Choosing moments to bound the energy of a C₉H₉ radical with one hexagon in the Hubbard model

The molecule is C₉H₉, with the SMILES [CH2]C1=CC=CC(=C)C1=C. Its nine carbons, numbered in that order, have one π orbital each, and the nine bonds are 1–2–…–7, 8–9, 2–8 and 6–8. The Hamiltonian is H = −t Σ hᵢⱼ + U Σ nᵢ↑nᵢ↓, where hᵢⱼ = Σσ (c†ᵢσ cⱼσ + h.c.) hops along a bond. Here t = 1 and U = 3, so energies are in units of t.

E₀ is the lowest energy of this finite lattice model with nine π electrons. Which of 11 families of constraints raise a lower bound on it most?

Bounds are rounded outwards (lower ones down, upper ones up). Unless stated otherwise, gaps and percentages come from the printed numbers.

The Hückel levels are ±2.264, ±1.414, ±1.279, ±0.488 and 0, so nine free electrons leave an open shell, with one in the orbital at 0, at a total of −10.89. With the interaction, the best determinant found gives E₀ ≤ −5.2234, and a Lanczos vector of spin 1/2 over 15,876 determinants gives E₀ ≤ −6.0009. Their difference, 0.7775, serves as the correlation energy.

A ground state chosen with total Sᶻ = ½ makes the matrix ⟨A†B⟩ positive semidefinite for A, B in any list of operators, and has ⟨A†(Σnᵢ − 9)⟩ = ⟨A†(Sᶻ − ½)⟩ = 0, so the least ⟨H⟩ under these conditions is a lower bound. The first list has 1, cᵢσ, nᵢ, nᵢ↑nᵢ↓, cᵢ↑cᵢ↓, the spins Sᵢ and their adjoints. Averaging over particle–hole conjugation and the symmetry (1↔7, 2↔6, 3↔5) leaves 177 unknown moments, and the bound is −10.8914, which up to rounding is no better than dropping the interaction. No state has the optimal moments found. They make atom 8 empty, single and double with probabilities p₀ = 0.000, p₁ = 1.000 and p₂ = 0.000, for which Cauchy–Schwarz limits √(⟨h₂₈⟩² + ⟨h₆₈⟩² + ⟨h₈₉⟩²) to √(8p₁)(√p₀ + √p₂) = 0.00, yet they have √(0.769² + 0.769² + 1.663²) = 1.99.

At atom 2 the equations of motion are
  [c₂↑, H] = −c₁↑ − c₃↑ − c₈↑ + 3n₂↓c₂↑,
  [n₂↓c₂↑, H] = 3n₂↓c₂↑ − (n₂↓c₁↑ − S⁻₂c₁↓ + c†₁↓c₂↑c₂↓) − (n₂↓c₃↑ − S⁻₂c₃↓ + c†₃↓c₂↑c₂↓) − (n₂↓c₈↑ − S⁻₂c₈↓ + c†₈↓c₂↑c₂↓).
They suggest some of these 11 candidates, each taken together with adjoints, spin-rotated images and i ↔ j:
- Hubbard operators: nᵢ↓cᵢ↑ on the 9 atoms
- bond hops: c†ᵢσ cⱼσ′ on the 9 bonds
- bond pairs: cᵢσ cⱼσ′ on the 9 bonds
- spin-dressed electrons: Sᶻᵢcⱼ↑ + S⁻ᵢcⱼ↓ on the 9 bonds
- pair-dressed holes: c†ⱼ↓cᵢ↑cᵢ↓ on the 9 bonds
- electron triples: cᵢ↑cᵢ↓cⱼ↑ on the 9 bonds
- exchange operators: Sᵢ·Sⱼ on the 9 bonds
- distant charge dressings: nᵢcₖ↑ on the 12 pairs i, k two bonds apart
- distant pair dressings: c†ₖ↓cᵢ↑cᵢ↓ on the 12 pairs i, k two bonds apart
- two-site density matrices: ρ ⪰ 0 on the 9 bonds
- three-site density matrices: ρ ⪰ 0 on the 12 connected triples

Each round tries every candidate left. The table gives the share of the remaining gap that it closes, and the best is kept. A row ends when its family is kept. We stop after six rounds. Figures for sets whose bounds aren't printed use unrounded values.

candidate | round 1 | round 2 | round 3 | round 4 | round 5 | round 6
Hubbard operators | 87%
bond hops | 82% | 1% | 10% | 1% | 1% | 1%
bond pairs | 51% | 0% | 0% | 1% | 0.3% | 0.2%
spin-dressed electrons | 0% | 57%
pair-dressed holes | 50% | 8% | 4% | 17%
electron triples | 0% | 0% | 0% | 0.2% | 0.4% | 1%
exchange operators | 0% | 0% | <0.1% | 0% | 0% | 0%
distant charge dressings | 4% | 6% | 3% | 4% | 8% | 11%
distant pair dressings | 3% | 4% | 3% | 6% | 10%
two-site density matrices | 40% | <0.1% | 0.4% | 0% | 0% | 0%
three-site density matrices | 71% | 13% | 22%

round | added | moments | largest block | seconds for the kept set | E₀ ≥ | gap/correlation energy
1 | Hubbard operators | 237 | 12 | 0.07 | −6.6259 | 80%
2 | spin-dressed electrons | 448 | 22 | 0.2 | −6.2671 | 34%
3 | three-site density matrices | 903 | 22 | 1.7 | −6.2086 | 27%
4 | pair-dressed holes | 1129 | 32 | 2.5 | −6.1739 | 22%
5 | distant pair dressings | 1686 | 44 | 5.6 | −6.1571 | 20%
6 | distant charge dressings | 2334 | 56 | 9.9 | −6.1403 | 18%

The spin-dressed electrons work together with the Hubbard operators: they raise the bound by under 0.001 in round 1, but by 0.3588 in round 2. Once the Hubbard operators are in, the gain from bond hops falls from 4.030 to 0.008. Leaving one family out of the final set multiplies its gap by 2.5 (Hubbard operators), 2.6 (spin-dressed electrons), 1.47 (three-site density matrices), 1.29 (pair-dressed holes), 1.14 (distant pair dressings) and 1.12 (distant charge dressings).

Here are some uncertified moments of the optima found, beside the symmetry-averaged trial state's. Spin correlations are left out where the energy needn't fix them yet.

moment | round 1 | round 2 | round 6 | trial state
⟨n₁↑n₁↓⟩ | 0.062 | 0.076 | 0.081 | 0.088
⟨n₂↑n₂↓⟩ | 0.142 | 0.145 | 0.149 | 0.153
⟨n₃↑n₃↓⟩ | 0.106 | 0.119 | 0.124 | 0.127
⟨n₄↑n₄↓⟩ | 0.120 | 0.130 | 0.133 | 0.138
⟨n₈↑n₈↓⟩ | 0.134 | 0.142 | 0.147 | 0.149
⟨n₉↑n₉↓⟩ | 0.067 | 0.086 | 0.090 | 0.097
⟨h₁₂⟩ | 1.152 | 1.145 | 1.160 | 1.209
⟨h₂₃⟩ | 0.981 | 0.973 | 0.961 | 0.923
⟨h₂₈⟩ | 0.837 | 0.793 | 0.789 | 0.738
⟨h₃₄⟩ | 1.152 | 1.147 | 1.141 | 1.144
⟨h₈₉⟩ | 1.208 | 1.272 | 1.276 | 1.332
⟨S₁·S₂⟩ | – | −0.344 | −0.340 | −0.355
⟨S₂·S₃⟩ | – | −0.260 | −0.214 | −0.195
⟨S₂·S₈⟩ | – | −0.184 | −0.135 | −0.116
⟨S₃·S₄⟩ | – | −0.334 | −0.306 | −0.300
⟨S₈·S₉⟩ | – | −0.408 | −0.397 | −0.415

With the multipliers checked in interval arithmetic, the families kept give −6.1403 ≤ E₀ ≤ −6.0009. For other values of U, here is the bracket with the first list and Hubbard operators, and the share of it that one more family closes.

U | 1 | 2 | 4 | 8 | 16
E₀ ≤ | −8.895 | −7.276 | −5.016 | −2.873 | −1.496
E₀ ≥ | −9.048 | −7.687 | −5.782 | −3.700 | −2.062
bond hops | 0% | 0.1% | 2% | 2% | 1%
bond pairs | 0% | 0% | 0% | <0.1% | 1%
spin-dressed electrons | 56% | 58% | 57% | 58% | 61%
pair-dressed holes | 16% | 10% | 7% | 5% | 3%
electron triples | 0% | 0% | 0% | 0% | 0%
exchange operators | 0% | 0% | 0% | 0% | 0%
distant charge dressings | 17% | 10% | 4% | 1% | 0.1%
distant pair dressings | 13% | 7% | 3% | 1% | 0.1%
two-site density matrices | 0% | 0% | 0.2% | 1% | 1%
three-site density matrices | 7% | 10% | 15% | 22% | 28%